Weighted Anderson clusters for a spin-(½, 5/2, ½, ½) Heisenberg strip with four sites, one square and one pendant spin per cell

Each cell n ∈ ℤ has spins aₙ, bₙ, cₙ and dₙ of lengths ½, 5/2, ½ and ½ (ħ = 1), and

H = Σₙ [0.5 (aₙ·bₙ + aₙ·aₙ₊₁ + bₙ·cₙ + bₙ·bₙ₊₁) + cₙ·dₙ].

Bound the ground-state energy per cell, e, by sharing each coupling among its copies in a finite cluster, equally and then optimally.

Gaps and percentage ranges come from the printed, rounded bounds, and the ranges are rounded outwards (lower ends down, upper ends up).

If the translates of K add up to H, then e is at least K's lowest level. All bounds are verified and rounded outwards. On the consecutive sites a₁, b₁, c₁, d₁, a₂, b₂ (written a₁…b₂), equal shares give

K = (1/4) (a₁·b₁ + a₂·b₂) + (1/2) (a₁·a₂ + b₁·c₁ + b₁·b₂) + c₁·d₁.

The lowest sectors of K begin at −6.2982 for total spin 0 (6 multiplets), −5.966 for 1 (14), −5.275 for 2 (16) and −4.190 for 3 (16). So e ≥ −6.299.

On a₁…c₂, equal shares give

K = (1/4) (a₁·b₁ + a₂·b₂ + b₁·c₁ + b₂·c₂) + (1/2) (a₁·a₂ + b₁·b₂) + c₁·d₁.

The lowest sectors of K begin at −6.2895 for total spin ½ (20 multiplets), −5.786 for 3/2 (30), −4.949 for 5/2 (32) and −3.813 for 7/2 (31). So e ≥ −6.290.

The lowest multiplet has ⟨a₁·b₁⟩ = −1.45 and ⟨a₂·b₂⟩ = −1.40; ⟨b₁·c₁⟩ = −0.78 and ⟨b₂·c₂⟩ = −1.48. To first order, moving part of a positive coupling to a copy with a higher mean raises the level, though the joint optimum need not follow this for every copy. Optimizing and rounding gives

K = 0.3 a₁·b₁ + 0.2 a₂·b₂ + 0.5 a₁·a₂ + 0.4 b₁·c₁ + 0.1 b₂·c₂ + 0.5 b₁·b₂ + c₁·d₁.

The lowest sectors of K begin at −6.237 for total spin ½, −5.837 for 3/2, −5.112 for 5/2 and −4.021 for 7/2. So e ≥ −6.237.

Matrix-product states of bond dimension χ give e ≤ −5.063 (χ = 2), −5.402 (χ = 4), −5.481 (χ = 8), −5.504 (χ = 16), −5.510 (χ = 32) and −5.512 (χ = 48). For 9 of the 12 clusters tried, picked by their results, the table has the lower bound with equal shares, that level's total spin, and the bound with optimized shares. A gap is the distance to −5.512 as a fraction of |e| ≈ 5.512.

cluster | spins | states | equal shares | total spin | gap | optimized | gap | time
a₁…b₂ | 6 | 576 | −6.299 | 0 | 14% | −6.293 | 14% | 0.05 s
a₁…c₂ | 7 | 1152 | −6.290 | ½ | 14% | −6.237 | 13% | 0.07 s
a₁…d₂ | 8 | 2304 | −6.235 | 0 | 13% | −6.235 | 13% | 0.04 s
b₁…a₃ | 8 | 2304 | −6.248 | 0 | 13% | −6.247 | 13% | 0.09 s
c₁…b₃ | 8 | 2304 | −6.412 | 0 | 16% | −6.293 | 14% | 0.09 s
d₁…c₃ | 8 | 2304 | −6.290 | degenerate | 14% | −6.237 | 13% | 0.1 s
a₁…a₃ | 9 | 4608 | −6.162 | ½ | 12% | −6.154 | 12% | 0.2 s
a₁…b₃ | 10 | 27648 | −5.740 | 2 | 4.1% | −5.705 | 3.5% | 2 s
c₁…a₄ | 11 | 18432 | −6.225 | ½ | 13% | −6.154 | 12% | 0.7 s

So −5.705 ≤ e ≤ −5.512. The lower bound comes from the row a₁…b₃, whose shares are listed below.

On a₁…b₃, the rounded shares below, listed from left to right, prove e ≥ −5.705. At the optimum, some state of the lowest level gives all copies of a term one mean. The means are uncertified.

term | copies' means at equal shares | new shares | common mean at the optimum | trial state
aₙ·bₙ | −1.55, −1.32, −1.58 | 0.06, 0.41, 0.03 | −1.497 | −1.488
aₙ·aₙ₊₁ | −0.36, −0.36 | 0.26, 0.24 | −0.340 | −0.311
bₙ·cₙ | −1.33, −1.14 | 0.15, 0.35 | −1.221 | −1.182
bₙ·bₙ₊₁ | −7.26, −7.38 | 0.26, 0.24 | −7.254 | −6.931
cₙ·dₙ | −0.51, −0.57 | 0.35, 0.65 | −0.549 | −0.557

The classical energy is −4.75, so fluctuations deepen it by 16.0 to 20.2%. Linear spin-wave theory gives −5.4446, above [−5.705, −5.512].

With coupling J on cₙ·dₙ, the cluster a₁…c₂ has these rounded best shares. The upper bounds use χ ≤ 16.

J | equal-share bound | shares of aₙ·bₙ | bₙ·cₙ | e ≥ | e ≤
0.25 | −5.864 | 0.3, 0.2 | 0.35, 0.15 | −5.860 | −5.166
0.5 | −5.977 | 0.3, 0.2 | 0.35, 0.15 | −5.958 | −5.258
1.5 | −6.638 | 0.3, 0.2 | 0.4, 0.1 | −6.557 | −5.801
2 | −6.997 | 0.3, 0.2 | 0.4, 0.1 | −6.897 | −6.126